Moment hierarchy for the transverse-field Ising ferromagnet on the rhombus-decorated Union Jack lattice, J = (−1, −1, −1), h = 3.5

Spins 1/2 with Pauli matrices X, Y, Z sit on the infinite Union Jack lattice with every bond replaced by two paths of two bonds. Its 2D cell has 14 sites (A, B, C1 to C4, D1 to D8), and C1(−1,0) is C1 shifted by (−1,0) cells. Each cell's 24 bonds form three symmetry classes:
class 1, J₁ = −1: A–C1, A–C1(−1,0), A–C2, A–C2(0,1), A–C3, A–C3(0,−1), A–C4, A–C4(1,0) (making a connected net)
class 2, J₂ = −1: A–D1, A–D2(−1,0), A–D3(−1,0), A–D4(−1,−1), A–D5(0,−1), A–D6(0,−1), A–D7, A–D8 (making eight-arm stars)
class 3, J₃ = −1: B–D1, B–D2, B–D3, B–D4, B–D5, B–D6, B–D7, B–D8(1,1) (making eight-arm stars)
H = Σ J ZᵢZⱼ − h Σ Xᵢ counts each bond once, with h = 3.5. Bound the ground-state energy per site, e.

Bounds and proved ranges are rounded outwards (lower ends down, upper ends up). Gaps and percentages come from the printed numbers.

Let z₁, z₂, z₃ be the means of ⟨ZZ⟩ over each class and x(A), x(B), x(C), x(D) those of ⟨X⟩ over each letter's sites. Then e = −(4/7)z₁ − (4/7)z₂ − (4/7)z₃ − 0.25 x(A) − 0.25 x(B) − x(C) − 2x(D). Squares give a first bound. Products are symmetrized, so that anticommuting strings cancel, and a string outside H is bounded by ±1.
Call A site 0 and C1, C2, C3, C4, C1(−1,0), C2(0,1), C3(0,−1), C4(1,0), D1, D7, D8, D2(−1,0), D3(−1,0), D5(0,−1), D6(0,−1), D4(−1,−1) sites 1 to 16, with T₁ = Z₀Z₁+Z₀Z₂+Z₀Z₃+Z₀Z₄+Z₀Z₅+Z₀Z₆+Z₀Z₇+Z₀Z₈, T₂ = Z₀Z₉+Z₀Z₁₀+Z₀Z₁₁+Z₀Z₁₂+Z₀Z₁₃+Z₀Z₁₄+Z₀Z₁₅+Z₀Z₁₆ and T₃ = X₀. For V = −1.11 + 0.04 T₁ + 0.02 T₂ + T₃,
  0 ≤ V² = 1.2321 − 0.0888 T₁ − 0.0444 T₂ − 2.22 T₃ + 0.0016 T₁² + 0.0016 T₁T₂ + 0.08 T₁T₃ + 0.0004 T₂² + 0.04 T₂T₃ + T₃².
On average T₁ = 8z₁, T₂ = 8z₂, T₃ = x(A), T₁² ≤ 64, T₁T₂ ≤ 64, T₁T₃ = 0, T₂² ≤ 64, T₂T₃ = 0 and T₃² = 1, so −0.7104 z₁ − 0.3552 z₂ − 2.22 x(A) ≥ −2.4625.
Call B site 0 and D1, D2, D3, D4, D5, D6, D7, D8(1,1) sites 1 to 8, with T₁ = Z₀Z₁+Z₀Z₂+Z₀Z₃+Z₀Z₄+Z₀Z₅+Z₀Z₆+Z₀Z₇+Z₀Z₈ and T₂ = X₀. For V = −1.11 + 0.06 T₁ + T₂,
  0 ≤ V² = 1.2321 − 0.1332 T₁ − 2.22 T₂ + 0.0036 T₁² + 0.12 T₁T₂ + T₂².
On average T₁ = 8z₃, T₂ = x(B), T₁² ≤ 64, T₁T₂ = 0 and T₂² = 1, so −1.0656 z₃ − 2.22 x(B) ≥ −2.4625.
Call C1 site 0 and A, A(1,0) sites 1 to 2, with T₁ = Z₀Z₁+Z₀Z₂ and T₂ = X₀. For V = −1.11 + 0.24 T₁ + T₂,
  0 ≤ V² = 1.2321 − 0.5328 T₁ − 2.22 T₂ + 0.0576 T₁² + 0.48 T₁T₂ + T₂².
On average T₁ = 2z₁, T₂ = x(C), T₁² ≤ 4, T₁T₂ = 0 and T₂² = 1, so −1.0656 z₁ − 2.22 x(C) ≥ −2.4625.
Call D1 site 0 and A, B sites 1 to 2, with T₁ = Z₀Z₁, T₂ = Z₀Z₂ and T₃ = X₀. For V = −1.11 + 0.27 T₁ + 0.22 T₂ + T₃,
  0 ≤ V² = 1.2321 − 0.5994 T₁ − 0.4884 T₂ − 2.22 T₃ + 0.0729 T₁² + 0.1188 T₁T₂ + 0.54 T₁T₃ + 0.0484 T₂² + 0.44 T₂T₃ + T₃².
On average T₁ = z₂, T₂ = z₃, T₃ = x(D), T₁² = 1, T₁T₂ ≤ 1, T₁T₃ = 0, T₂² = 1, T₂T₃ = 0 and T₃² = 1, so −0.5994 z₂ − 0.4884 z₃ − 2.22 x(D) ≥ −2.4722.
Multiplying by 0.1126, 0.1126, 0.4505 and 0.8866 and adding gives e ≥ −3.85577 + R, with the remainder R = −0.01139 z₁ − 0.000006 z₂ − 0.01843 z₃ − 0.00003 x(A) − 0.00003 x(B) + 0.00011 x(C) − 0.03175 x(D) (rounded away from zero). Since z₁ ≤ 1, z₂ ≤ 1, z₃ ≤ 1, x(A) ≤ 1, x(B) ≤ 1, x(C) ≥ −1 and x(D) ≤ 1, R ≥ −0.06175. So e ≥ −3.9176.

Any state bounds e from above. These repeat a unit along the given cell vectors, perhaps with commuting or disjoint gates on top, so that interval arithmetic can evaluate them on the infinite lattice.
optimized unit | repeated by | e ≤
14 unentangled spins | (1,0) (0,1) | −3.6111
14 spins with 24 commuting gates exp(−iθSᶻSᶻ), one a bond, in local axes | (1,0) (0,1) | −3.6417
two 14-site clusters | (1,0) (0,2) | −3.6316
one 14-site cluster joined by two 4-site gates | (1,0) (0,1) | −3.6395

The matrix ⟨P†Q⟩ over any list of operators is positive semidefinite in every state. A ground state averaged over symmetries keeps its energy, so entries can be equated under translations and 16 point operations, and many vanish or coincide by spin symmetries and time reversal. Optimizing over the remaining entries, or moments, is a semidefinite program, whose dual certificate is verified in interval arithmetic. Lists are centred on A, B, C1 and D1, with 1 included, and reach is the sum of an operator's sites' distances from the centre, in bonds. For example, with A, C1, D1, C2 as sites 0 to 3, the matrix's real part includes
P \ Q | Z₀ | Z₁ | Z₂ | Z₃ | iY₀
Z₀ | 1 | z₁ | z₂ | z₁ | x(A)
Z₁ | z₁ | 1 | ⟨Z₁Z₂⟩ | ⟨Z₁Z₃⟩ | 0
Z₂ | z₂ | ⟨Z₁Z₂⟩ | 1 | ⟨Z₂Z₃⟩ | 0
Z₃ | z₁ | ⟨Z₁Z₃⟩ | ⟨Z₂Z₃⟩ | 1 | 0
iY₀ | x(A) | 0 | 0 | 0 | 1

rung | operators added (how many at each centre) | moments | e ≥ | relative gap to −3.6417 | seconds
1 | X, Y, Z to reach 1 (51+27+9+9); H's own bond strings to reach 1 (16+8+2+2) | 99 | −3.7269 | 2.3% | <0.1
2 | X, Y, Z to reach 2 (75+39+96+72); H's own bond strings to reach 5 (112+72+60+44) | 692 | −3.6806 | 1.1% | 0.7
3 | other Pauli strings on bonds to reach 1 (128+64+16+16) | 1263 | −3.6655 | 0.65% | 3
4 | X, Y, Z to reach 5 (651+567+456+354) | 4432 | −3.6563 | 0.40% | 60

Starting from rung 3's −3.6655, each group of operators is either dropped or extended by one shell, and the extensions' gains were used to choose rung 4:
operators | e ≥ if dropped | next reach (how many) | moments | e ≥ if extended
X, Y, Z | −3.7000 | 3 (267+183+132+96) | 2148 | −3.6593
H's own bond strings | −3.6657 | 7 (160+112+176+128) | 1886 | −3.6655
other Pauli strings on bonds | −3.6806 | not run | – | –
Dropping X, Y, Z costs most, 0.0345 or 145% of that rung's gap. Of the extensions that were run, that of X, Y, Z gains most, 0.0062 or 26% of that rung's gap.

Rung 4 raises the −3.9176 worked out above to −3.6563, with a separate certificate that isn't printed. So −3.6563 ≤ e ≤ −3.6417, which is 0.0306 to 0.0452 below the unentangled state's −3.6111. Quantum Monte Carlo on 896 sites at temperature 1/10 gives an uncertified −3.6480 ± 0.0008. Minimizing and maximizing a mean under rung 3 and e ≤ −3.6417 bounds it too.
symmetry-averaged mean | rung 4, uncertified | best trial state | proved range
z₁ | 0.332 | 0.351 | 0.124 to 0.531
z₂ | 0.296 | 0.299 | 0.124 to 0.462
z₃ | 0.259 | 0.258 | not run
x(A) | 0.617 | 0.572 | not run
x(B) | 0.814 | 0.808 | not run
x(C) | 0.919 | 0.911 | not run
x(D) | 0.936 | 0.934 | 0.862 to 0.984
ZZ on A–B (2 steps) | 0.375 | not run | 0.019 to 0.709
ZZ on A–A(1,0) (2 steps) | 0.530 | not run | 0.033 to 0.876
ZZ on A–D2 (3 steps) | 0.233 | not run | 0.007 to 0.439
ZZ on A–D4 (3 steps) | 0.227 | not run | not run
ZZ on A–A(1,1) (4 steps) | 0.505 | not run | not run

At other values of h, rung 3 and a state with commuting gates, its repeating unit and angles chosen afresh for each row, give these bounds, beside some of the rung's uncertified means:
h | e ≥ | e ≤ | relative gap | x(A) | x(B) | x(C) | x(D) | ZZ on A–B
0.5 | −1.7689 | −1.7687 | 0.011% | 0.03 | 0.07 | 0.24 | 0.24 | 1.00
1.5 | −2.1643 | −2.1625 | 0.083% | 0.14 | 0.25 | 0.61 | 0.61 | 0.96
2.5 | −2.8277 | −2.8179 | 0.35% | 0.34 | 0.54 | 0.80 | 0.82 | 0.77
4.5 | −4.6071 | −4.5957 | 0.25% | 0.86 | 0.93 | 0.98 | 0.98 | 0.12
5.5 | −5.5829 | −5.5781 | 0.086% | 0.92 | 0.96 | 0.99 | 0.99 | 0.05
7.5 | −7.5588 | −7.5572 | 0.021% | 0.96 | 0.98 | 0.99 | 1.00 | 0.02